The transverse-field Ising model on a centred wheel with 6 spokes, at Γ = 4

With Pauli matrices on 7 sites, H = C − Γ Σ Xᵢ and C = Σ J ZᵢZⱼ over 12 bonds:
J = 2 on 1–7, 2–7, 3–7, 4–7, 5–7, 6–7
J = 1 on 1–2, 1–6, 2–3, 3–4, 4–5, 5–6
Bound the lowest energy E₀.

Bounds are rounded outwards (lower ones down, upper ones up), and the values g(b) are rounded down before they are summed. Errors come from the printed bounds.

C is least, −6, in 36 configurations, such as {1…6} down, which frustrates 1–2, 1–6, 2–3, 3–4, 4–5, 5–6. So −6 − 7×4 = −34 ≤ E₀ ≤ −28, the energy with every X = 1. Give each site half of its bonds' energy, of size at most ½Σ|J|. Xᵢ anticommutes with that, so E₀ ≥ −6×√(4² + 2²) − √(4² + 6²) ≥ −34.044. That ignores frustration. Sharing out only 0.45C, and bounding the rest by C's minimum, E₀ ≥ −0.55×6 − 6×√(4² + 0.9²) − √(4² + 2.7²) ≥ −32.726.

No off-diagonal element is positive, so E₀ ≥ min Hψ/ψ over configurations, for any ψ > 0 (Barta). Take ψ = r^(C/2) with r = 0.905. If flipping site i raises C by 2bᵢ, then Hψ/ψ = Σ g(bᵢ) with g(b) = −b/2 − 4×0.905ᵇ, which is at least −7.208 at b = 12, −5.8 at 8, −4.684 at 4, −4.277 at 2, −4 at 0, −3.884 at −2, −3.964 at −4, −4.89 at −8, −7.252 at −12. The worst configuration at each value of C:
C | configurations | down spins of the worst | Hψ/ψ
−6 | 36 | {1…6} | g(12) + 6g(0) ≥ −31.208
−2 | 36 | {1,2,4} | g(4) + 2g(2) + 2g(0) + 2g(−2) ≥ −29.006
2 | 30 | {1,3} | 2g(4) + g(0) + 2g(−2) + 2g(−4) ≥ −29.064
6 | 12 | {1,2} | 2g(2) + 2g(−2) + 3g(−4) ≥ −28.214
10 | 12 | {1} | g(4) + 2g(−2) + 3g(−4) + g(−8) ≥ −29.234
18 | 2 | {} | 6g(−4) + g(−12) ≥ −31.036
So Barta's bound is E₀ ≥ −31.208.

The eigenvector certifies −29.46970 ≤ E₀ ≤ −29.46969. It has mean X ≈ 0.96, and weight ≈ 0.49 on the 36 minima of C. Optimized Barta and Rayleigh bounds, with sizes counted after symmetry, and errors from that upper end relative to the 1.46969 that it gains below −28:
  log ψ ∝ C (1 parameter): −31.200 (118%) and −29.449 (1.4%)
  a weight per bond (2 parameters): −30.547 (73%) and −29.452 (1.2%)
  + ZᵢZⱼ at distance 2 (4 parameters): −29.698 (16%) and −29.46900 (0.047%)
  + any function of each bᵢ (9 parameters): −29.4745 (0.33%) and −29.46969 (<0.01%)
Minimizing ⟨H⟩ subject only to ⟨O†O⟩ ≥ 0 needs no enumeration. It gives −29.536 (4.5%; 14 moments) with O spanned by 1 and single Paulis, −29.536 (4.5%; 24 moments) with bond ZZ too and −29.47009 (0.027%; 104 moments, 0.1 s) with all bond strings.

The two simple lower bounds at other fields, each retuned, with wC shared out among the sites and the rest bounded by C's minimum:
Γ | w | anticommutation ≥ | r | Barta ≥ | E₀ ≤
0.25 | 0.05 | −7.71 | 0.7 | −7.51 | −6.98
1 | 0.1 | −12.69 | 0.8 | −12.07 | −10.59
3 | 0.35 | −26.05 | 0.884 | −24.69 | −22.83
10 | 1 | −72.86 | 0.9546 | −71.73 | −70.67